Closed-form bounds for hexadecaoctaene in the Hubbard model

The molecule is C₁₆H₁₈, with the SMILES C=CC=CC=CC=CC=CC=CC=CC=C. Its 16 carbons, numbered in that order, have one π orbital each, and the 15 bonds are 1–2–…–16. The Hamiltonian is H = −t Σ hᵢⱼ + U Σ nᵢ↑nᵢ↓, where hᵢⱼ = Σσ (c†ᵢσ cⱼσ + h.c.) hops along a bond. Here t = 1 and U = 2.4, so energies are in units of t.

We bracket E₀, the lowest energy of this finite lattice model with 16 π electrons, from the bond graph and its spectrum. Working figures are rounded, while bounds come from interval arithmetic.

Bounds are rounded outwards (lower ones down, upper ones up), and working figures to the nearest. Gaps and percentages come from the printed bounds.

The graph is bipartite, with the eight atoms 1, 3, 5, 7, 9, 11, 13 and 15 on one sublattice and eight on the other, so by Lieb's theorem the ground state has spin 0. Its adjacency matrix A has no zero eigenvalues, and the eigenvalues are ±x, where y = x² solves y⁸ − 15y⁷ + 91y⁶ − 286y⁵ + 495y⁴ − 462y³ + 210y² − 36y + 1 = 0. So x = 1.9659, 1.8649, 1.7004, 1.4780, 1.2053, 0.8915, 0.5473 and 0.1845. Dropping the repulsion gives E₀ ≥ −2Σx ≥ −19.676.

Langer and Mattis's bound splits H − 9.6 by spin, into two copies of Tσ + 0.6Σsᵢ(nᵢσ − ½), where Tσ is one spin's hopping and sᵢ = 2nᵢ,−σ − 1 = ±1 is conserved. With s the diagonal matrix of those signs, each is at least −½tr√(A² + 0.36 − 0.6(As + sA)). Changing sign on one sublattice reverses only the last term, so by concavity it can be dropped:
E₀ ≥ 9.6 − tr√(A² + 0.36) ≈ 9.6 − 2(2.0554 + 1.9590 + 1.8032 + 1.5951 + 1.3464 + 1.0746 + 0.8121 + 0.6277) = −12.9470, and the certified bound is E₀ ≥ −12.948.

Counting closed walks avoids the eigenvalues. From tr A² = 30, Jensen's inequality gives E₀ ≥ 9.6 − 16√(15/8 + 0.36) ≥ −14.320. The graph has 15 bonds, 14 two-bond paths and 13 three-bond paths, so tr A⁴ = 2×15 + 4×14 = 86 and tr A⁶ = 2×15 + 12×14 + 6×13 = 276. The Gauss rule with these moments of y = x² has nodes at the roots of 7y² − 27y + 13, 0.56393 and 3.29321, with weights 8.31405 and 7.68595. It can only overestimate √(y + 0.36), whose fourth derivative is negative, so E₀ ≥ −13.083, which recovers 90% of the 1.372 that Jensen lost.

For upper bounds, let the two spins fill the negative levels of −A with opposite staggered potentials ±Δ. At Δ = 0.6, with ω = √(x² + Δ²), each eigenvalue ±x contributes −x²/ω to the hopping energy and Δ/ω to the total staggered moment.

x | eigenvalues | ω | x²/ω | Δ/ω
1.9659 | 2 | 2.055 | 1.881 | 0.292
1.8649 | 2 | 1.959 | 1.775 | 0.306
1.7004 | 2 | 1.803 | 1.604 | 0.333
1.4780 | 2 | 1.595 | 1.370 | 0.376
1.2053 | 2 | 1.346 | 1.079 | 0.446
0.8915 | 2 | 1.075 | 0.739 | 0.558
0.5473 | 2 | 0.812 | 0.369 | 0.739
0.1845 | 2 | 0.628 | 0.054 | 0.955

The hopping energy is −17.742, and the moment per atom is m = 0.5006. Each atom's double occupancy is (1 − mᵢ²)/4, and uneven moments only lower the total, so this spin-density wave's repulsion is at most 9.6(1 − m²) ≈ 7.194, and E₀ ≤ −10.547. A self-consistent unrestricted determinant reaches −10.580, with |n↑ − n↓| = 0.67 (1, 16), 0.50 (3, 14), 0.48 (5, 12), 0.47 (4, 6, 7, 8, 9, 10, 11, 13) and 0.45 (2, 15) on the atoms in brackets.

The free determinant Φ can also be mixed with Σ(nᵢ↑ − ½)(nᵢ↓ − ½)Φ. Φ's bond orders pᵢⱼ = (sign A)ᵢⱼ are 0.852 (1–2), 0.506 (2–3), 0.735 (3–4), 0.558 (4–5), 0.707 (5–6), 0.574 (6–7), 0.697 (7–8) and 0.579 (8–9) up to symmetry. Before rounding, they have Σp⁴ = 3.3495 over all pairs and Σp³ = 4.5965 over bonds. By Wick's theorem the new state has norm² v = (16 + 2×3.3495)/16 = 1.4187, and lies (19.6756 + 2×4.5965)/(4v) = 5.0872 above Φ. This two-state mixture has about −10.0756 + 2.5436 − √(2.5436² + 5.76v), and gives E₀ ≤ −11.358.

With the two-state mixture, −12.948 ≤ E₀ ≤ −11.358, a gap of 14% of that state's binding energy from separate atoms. Redoing the closed-form constructions at other U, with Δ retuned (to 0, the free determinant, for U ≤ 1), gives:

U | E₀ ≥ | ≤ spin-density wave | ≤ two-state mixture | gap to the best of these
0.5 | −17.848 | −17.675 | −17.744 | 0.59%
1 | −16.301 | −15.675 | −15.940 | 2.3%
2 | −13.787 | −11.834 | −12.617 | 9.3%
4 | −10.284 | −7.044 | −6.533 | 46%
8 | −6.516 | −3.691 | 5.006 | 77%
16 | −3.597 | −1.867 | 27.642 | 93%